6 repelling beads joined by 8 springs

Classical beads a to f move in a plane. Each of the springs ab, af, bc, bf, cd, ce, de, ef has the energy r²/2, and each of the 15 pairs of beads adds −ln r, r being their distance. Springs can cross. Enclose the lowest energy E₀.

Bounds are rounded outwards (lower ones down, upper ones up), the best c down, and energies in other dimensions up. Gaps come from the printed bounds.

For any w > 0, −ln r ≥ m(w) − wr²/2 with m = (1 + ln w)/2, and equality at w = 1/r². Giving each pair a weight w leaves Σ m(w) plus a quadratic form in the positions, with the matrix Ω = L − L(w), where L is the springs' graph Laplacian and L(w) that of the weights. So Ω ⪰ 0 proves E₀ ≥ Σ m(w).

Equal weights. The degrees are 2, 3, 3, 2, 3, 3, and det(λ − L) = λ(λ − 1)(λ − 3)²(λ − 4)(λ − 5). Its lowest nonzero root, 1, must cover the eigenvalue 6w of L(w), so w = 0.1666 (rounded down) and E₀ ≥ −5.95.

Paths. There are 8, 6, 1 pairs at graph distances D = 1, 2, 3. Try w = c/D². By Cauchy–Schwarz a pair's r² is at most D times the sum of r² along a shortest path, so it loads each spring there by c/D, shared equally among such paths. The loads, divided by c, are
bc ef: 1 + 3/2 + (1/2)/3 = 2.6667
ab af cd de: 1 + 1/2 + (1/2)/3 = 1.6667
bf ce: 1 + 1/2 = 1.5
Loads up to 1 keep Ω ⪰ 0, so c ≈ 0.3750. The unrounded c gives m ≈ 0.0096, −0.6836, −1.0890 and E₀ ≥ −5.12. Testing Ω directly allows c = 0.4832, for −3.22.

Free weights. E is convex in the Gram matrix of the beads, so its minimum in 5 dimensions is easy to find, and its unrounded distances give the best w, here rounded down.
pairs | D | r | w | m
ab af cd de | 1 | 1.279 | 0.611 | 0.2537
bc ef | 1 | 1.767 | 0.32 | −0.0697
bf ce | 1 | 1.053 | 0.901 | 0.4479
ac ae bd df | 2 | 2.979 | 0.112 | −0.5946
be cf | 2 | 2.057 | 0.236 | −0.2220
ad | 3 | 4.097 | 0.0595 | −0.9109
Ω has the diagonal 0.495, 0.82, 0.82, 0.495, 0.82, 0.82, and exact elimination finds only the positive pivots 0.495, 0.514, 0.113, 0.01, 0.01. So E₀ ≥ −1.963. Weights of 14 digits (<0.01 s) give −1.9434144, and with the best of 150 descents in 2D,
−1.9434144 ≤ E₀ ≤ −1.9434143.

Relative to the spring energy, which the virial theorem fixes at 7.5, the gap is 53% with equal weights, 42% with paths, 17% with the best c and under 0.0001% with free weights. The relaxed optimum spans 2 dimensions (numerically), with Σx² = 11.5, 1.11 along its principal axes. In 1D the best found is −1.019.